Density-matrix conditions for a 12-site piece of the triangular lattice in the Hubbard model

The sites, with one orbital each, lie on a triangular grid:

   1   2   3   4
 5   6       7   8   9
  10  11          12

The 18 nearest-neighbour bonds are 1–2–3–4, 5–6, 7–8–9, 10–11, 1–5, 1–6, 2–6, 3–7, 4–7, 4–8, 5–10, 6–10, 6–11, 8–12 and 9–12. The Hamiltonian is H = −t Σ hᵢⱼ + U Σ nᵢ↑nᵢ↓, where hᵢⱼ = Σσ (c†ᵢσ cⱼσ + h.c.) hops along a bond. Here t = −1 and U = 12, so energies are in units of |t|.

We bound E₀, the lowest energy of this finite lattice model with 12 electrons and any spin, by minimizing ⟨H⟩ under conditions that every two-electron density matrix obeys. The dual solutions are verified in interval arithmetic.

Bounds are rounded outwards (lower ones down, upper ones up). Gaps, gains and their percentages come from the printed numbers.

The one-electron levels are −2.115, −1.721, −1.528, −1.168, −1 (twice), −0.485, 0.248, 1, 1.640, 2.851 and 3.278, so 12 free electrons close a shell below a gap of 0.515. The best determinant found, which breaks spin symmetry with |n↑ − n↓| up to 0.99, gives E₀ ≤ −2.316 and a Lanczos vector of spin 0 over 853,776 determinants gives E₀ ≤ −3.117, a correlation energy of 0.801.

Averaged over spin rotations and the four permutations of the sites that preserve H, the one- and two-electron density matrices have 2967 distinct entries, which fix ⟨H⟩ and are tied by ⟨Σnᵢ⟩ = 12 and ⟨c†c(Σnᵢ − 12)⟩ = 0. Condition D asks for ⟨A†A⟩ ≥ 0 for every combination A of products cc, which gives blocks of 78 singlet and 66 triplet pairs. Alone, it lets all 66 electron pairs take the ground state of two electrons with the one-body terms divided by 11. That energy is at least −0.3526 for a singlet and −0.3488 for a triplet, so E₀ ≥ 66×(−0.3526) = −23.2716. This puts 9.57 electrons in one orbital.

Q does the same for c†c†, and G for c†c less a constant, with 144 charge and 144 spin operators. T1 and T2 ask for ⟨A†A + AA†⟩ ≥ 0 with A made of ccc or of c†cc, in which three-electron terms cancel. Here their terms lie on at most two sites or on one of the 26 connected triples. Symmetry splits the blocks further.

conditions | largest block | seconds | E₀ ≥ | gap/correlation energy
DQ | 57 | 8.9 | −8.400 | 660%
DG | 102 | 16 | −4.298 | 147%
DQG | 102 | 18 | −4.122 | 125%
DQG + T1 | 131 | 25 | −3.513 | 49%
DQG + T2 terms within a bond | 102 | 23 | −3.805 | 86%
DQG + T2 terms on any two sites | 286 | 28 | −3.385 | 33%
DQG + T1 + T2 | 403 | 59 | −3.256 | 17%

The optima found violate the missing conditions by these lowest eigenvalues, for A with a unit vector of coefficients over distinct products of spin orbitals.

optimum | Q (singlet, triplet) | G (charge, spin) | T1 (spin ½, 3/2) | T2 (spin ½, 3/2)
D | −4.7, −4.7 | −20, −48 | −3.8, −2.6 | −22, −21
DQ | imposed | −1.2, −1.4 | −0.23, −0.15 | −1.4, −1.5
DG | −0.16, −0.016 | imposed | −0.16, −0.057 | −0.24, −0.16
DQG | imposed | imposed | −0.15, −0.072 | −0.21, −0.14
DQG + T1 | imposed | imposed | imposed | −0.11, −0.11

A most violated T2 operator at the DQG optimum has 2%, 69% and 29% of its weight on one, two and three sites. Of the 0.866 that T1 and T2 gain together, T1 alone brings 70% and T2 within bonds 37%. Taking one block out of DQG lowers its unrounded bound by 0.540 for G's spin block, 0.178 for D's singlets, 0.175 for Q's singlets, 0.150 for G's charge block and 0.002 for D's triplets, and by under 0.001 for Q's triplets. Some of the uncertified optimal moments compare with the symmetry-averaged trial state's as follows.

moment | DQ | DQG | all five | trial state
⟨n₁⟩ | 0.998 | 1.000 | 0.999 | 0.997
⟨n₂⟩ | 0.995 | 0.998 | 1.002 | 1.004
⟨n₃⟩ | 0.996 | 0.998 | 1.004 | 1.005
⟨n₄⟩ | 1.003 | 0.998 | 0.995 | 0.994
⟨n₅⟩ | 0.996 | 0.999 | 1.004 | 1.008
⟨n₁↑n₁↓⟩ | 0.023 | 0.025 | 0.021 | 0.017
⟨n₂↑n₂↓⟩ | 0.022 | 0.026 | 0.026 | 0.025
⟨n₃↑n₃↓⟩ | 0.020 | 0.024 | 0.027 | 0.025
⟨n₄↑n₄↓⟩ | 0.022 | 0.022 | 0.017 | 0.015
⟨n₅↑n₅↓⟩ | 0.020 | 0.024 | 0.026 | 0.027
⟨h₁₂⟩ | −0.578 | −0.438 | −0.414 | −0.462
⟨h₁₅⟩ | −0.847 | −0.485 | −0.444 | −0.407
⟨h₁₆⟩ | −0.570 | −0.361 | −0.180 | −0.037
⟨h₂₃⟩ | −0.890 | −0.529 | −0.426 | −0.300
⟨h₂₆⟩ | −0.641 | −0.442 | −0.399 | −0.386
⟨S₁·S₂⟩ | −0.533 | −0.247 | −0.350 | −0.480
⟨S₁·S₅⟩ | −1.155 | −0.312 | −0.400 | −0.391
⟨S₁·S₆⟩ | −0.543 | −0.121 | 0.001 | 0.198
⟨S₂·S₃⟩ | −1.251 | −0.399 | −0.324 | −0.204
natural occupation 5 | 1.512 | 1.245 | 1.230 | 1.117
natural occupation 6 | 1.350 | 1.154 | 1.039 | 1.014
natural occupation 7 | 1.053 | 1.054 | 1.023 | 1.000
natural occupation 8 | 0.379 | 0.785 | 0.859 | 0.897

As the electron number N varies, the first three rungs give these lower bounds.

N | best determinant | trial spin | E₀ ≤ | DQ | DG | DQG | last gap/correlation energy
8 | −8.769 | 1 | −9.223 | −11.377 | −10.179 | −10.040 | 180%
9 | −7.769 | 1/2 | −8.486 | −11.935 | −10.133 | −9.911 | 199%
10 | −6.355 | 0 | −7.355 | −12.040 | −9.474 | −9.184 | 183%
11 | −4.379 | 1/2 | −5.295 | −11.306 | −7.884 | −7.626 | 254%
12 | −2.316 | 0 | −3.117 | −8.400 | −4.298 | −4.122 | 125%
13 | 7.763 | 1/2 | 6.196 | −0.540 | 1.998 | 3.787 | 154%
14 | 18.103 | 0 | 15.575 | 9.541 | 9.426 | 13.657 | 76%